Certifying the spin gap of an acyclic C₁₂H₁₄ hydrocarbon in the Hubbard model

The molecule is C₁₂H₁₄, with the SMILES C=CC=C(C=C)C=C(C=C)C=C. Its 12 carbons, numbered in that order, have one π orbital each, and the 11 bonds are 1–2–3–4–5–6, 7–8–9–10, 11–12, 4–7 and 8–11. The Hamiltonian is H = −Σ tᵢⱼhᵢⱼ + U Σ nᵢ↑nᵢ↓, where hᵢⱼ = Σσ (c†ᵢσ cⱼσ + h.c.) hops along a bond. The hopping tᵢⱼ is 0.9 on 2–3, 4–5, 4–7, 8–9 and 8–11, and 1.1 on the other bonds, with U = 2.

For 12 π electrons in this finite lattice model, E(S) is the lowest energy with total spin S. Which spin lies lowest, and by how much?

Bounds are rounded outwards (lower ones down, upper ones up). Gaps and percentages come from the rounded numbers.

The Hückel levels are ±2.115, ±1.753, ±1.301, ±1.100, ±0.839 and ±0.398, so 12 free electrons close a shell below a gap of 0.796. Atom by atom, the frontier orbitals are (0.41, 0.15, −0.44, −0.28, 0.10, 0.26, 0.32, 0.34, −0.12, −0.32, −0.12, −0.32) at −0.398 and (0.41, −0.15, −0.44, 0.28, 0.10, −0.26, 0.32, −0.34, −0.12, 0.32, −0.12, 0.32) at 0.398. Atoms 1, 3, 5, 7, 9 and 11 form one sublattice, against six in the other, so Lieb's theorem gives S = 0, but not the size of the gap. The table has the first four of the seven possible spins.

S | multiplets | free electrons | E(S) ≤ (Lanczos vector)
0 | 226,512 | −15.01 | −10.050
1 | 382,239 | −14.22 | −9.418
2 | 196,625 | −12.54 | −8.245
3 | 44,044 | −10.34 | −6.811

The trial states suggest Δ = E(1) − E(0) ≈ 0.632, but a positive lower bound on Δ needs a lower bound on E(1) above −10.050. We minimize ⟨H⟩ over moments for which ⟨A†B⟩ is a positive semidefinite matrix, and verify the dual solution in interval arithmetic. The sector enters as ⟨A†Z⟩ = 0 for Z = Σnᵢ − 12 and the total Sᶻ − S and S⁺, which annihilate a multiplet's top state. Moments are averaged over particle–hole conjugation and the symmetry (9↔11, 10↔12). Rung 0 draws A and B from 1, cᵢσ, nᵢ, nᵢ↑nᵢ↓, cᵢ↑cᵢ↓ and the spins Sᵢ, and each later rung adds a family, all together with adjoints, spin-rotated images and i ↔ j.

rung | added | moments | seconds | E(0) ≥ | E(1) ≥ | Δ ≥ | Δ ≤
0 | – | 228 and 402 | 0.2 | −15.012 | −14.216 | −4.166 | 5.594
1 | nᵢ↓cᵢ↑ on the 12 atoms | 296 and 544 | 0.4 | −10.428 | −9.941 | 0.109 | 1.010
2 | Sᶻᵢcⱼ↑ + S⁻ᵢcⱼ↓ on the 11 bonds | 515 and 1012 | 1.3 | −10.198 | −9.630 | 0.420 | 0.780
3 | Sᶻᵢcₖ↑ + S⁻ᵢcₖ↓ on the 12 pairs i, k two bonds apart | 902 and 1825 | 5.1 | −10.121 | −9.581 | 0.469 | 0.703
4 | c†ᵢσ cⱼσ′ and cᵢσ cⱼσ′ on the 11 bonds | 1153 and 2399 | 11 | −10.115 | −9.570 | 0.480 | 0.697
5 | nᵢcⱼ↑ on the 11 bonds | 1579 and 3302 | 25 | −10.110 | −9.537 | 0.513 | 0.692
6 | c†ⱼ↓cᵢ↑cᵢ↓ on the 11 bonds | 2119 and 4433 | 47 | −10.082 | −9.492 | 0.558 | 0.664

Rung 1 is the first to prove Δ > 0, and the last bracket is 17% as wide as the expected gap. For the other spins, rung 1 without the condition on S⁺ gives E(S) ≥ −8.816 for all S ≥ 2. So the ground state is a singlet, and these bounds put every other spin at least 0.558 higher. The differences of each rung's two lower bounds, 0.487, 0.568, 0.540, 0.545, 0.573 and 0.590 from rung 1 on, are only estimates. At rung 3, a rotation-invariant mixture with only ⟨S²⟩ ≥ 2 has 902 moments and gives E(1) ≥ −10.119, a loss of 0.538. Keeping Sᶻ = 1 but dropping the condition on S⁺ gives −9.581, with no loss at these digits.

Some uncertified moments at rung 6, beside the symmetry-averaged trial states', are:

moment | S = 0, optimum | S = 0, trial | S = 1, optimum | S = 1, trial
⟨Sᶻ₁⟩ | 0.000 | 0.000 | 0.193 | 0.203
⟨Sᶻ₂⟩ | 0.000 | 0.000 | −0.021 | −0.030
⟨Sᶻ₃⟩ | 0.000 | 0.000 | 0.211 | 0.231
⟨Sᶻ₄⟩ | 0.000 | 0.000 | 0.071 | 0.077
⟨Sᶻ₅⟩ | 0.000 | 0.000 | −0.001 | −0.011
⟨Sᶻ₆⟩ | 0.000 | 0.000 | 0.090 | 0.080
⟨Sᶻ₇⟩ | 0.000 | 0.000 | 0.096 | 0.087
⟨Sᶻ₈⟩ | 0.000 | 0.000 | 0.136 | 0.154
⟨h₁₂⟩ | 1.665 | 1.684 | 1.436 | 1.446
⟨h₂₃⟩ | 0.784 | 0.760 | 1.030 | 1.040
⟨h₃₄⟩ | 1.460 | 1.489 | 0.976 | 0.927
⟨h₄₅⟩ | 0.688 | 0.675 | 0.820 | 0.792
⟨h₄₇⟩ | 0.785 | 0.753 | 1.111 | 1.164
⟨h₅₆⟩ | 1.707 | 1.716 | 1.579 | 1.624
⟨h₇₈⟩ | 1.481 | 1.509 | 1.054 | 1.035
⟨h₈₉⟩ | 0.704 | 0.685 | 0.867 | 0.853
electrons per orbital at −0.839 | 1.902 | 1.904 | 1.826 | 1.872
electrons per orbital at −0.398 | 1.831 | 1.866 | 1.109 | 1.059
electrons per orbital at 0.398 | 0.169 | 0.134 | 0.891 | 0.941
electrons per orbital at 0.839 | 0.098 | 0.096 | 0.174 | 0.128

For other values of U the first rungs give these lower bounds on Δ.

U | E(0) ≤ | E(1) ≤ | difference | rung 1 | rung 2 | rung 3 | rung 4
1 | −12.273 | −11.574 | 0.699 | 0.497 | 0.614 | 0.638 | 0.643
4 | −6.960 | −6.463 | 0.497 | −0.381 | 0.132 | 0.243 | 0.253
8 | −4.026 | −3.719 | 0.307 | −0.524 | −0.050 | 0.115 | 0.117
16 | −2.108 | −1.945 | 0.163 | −0.350 | −0.061 | 0.067 | 0.067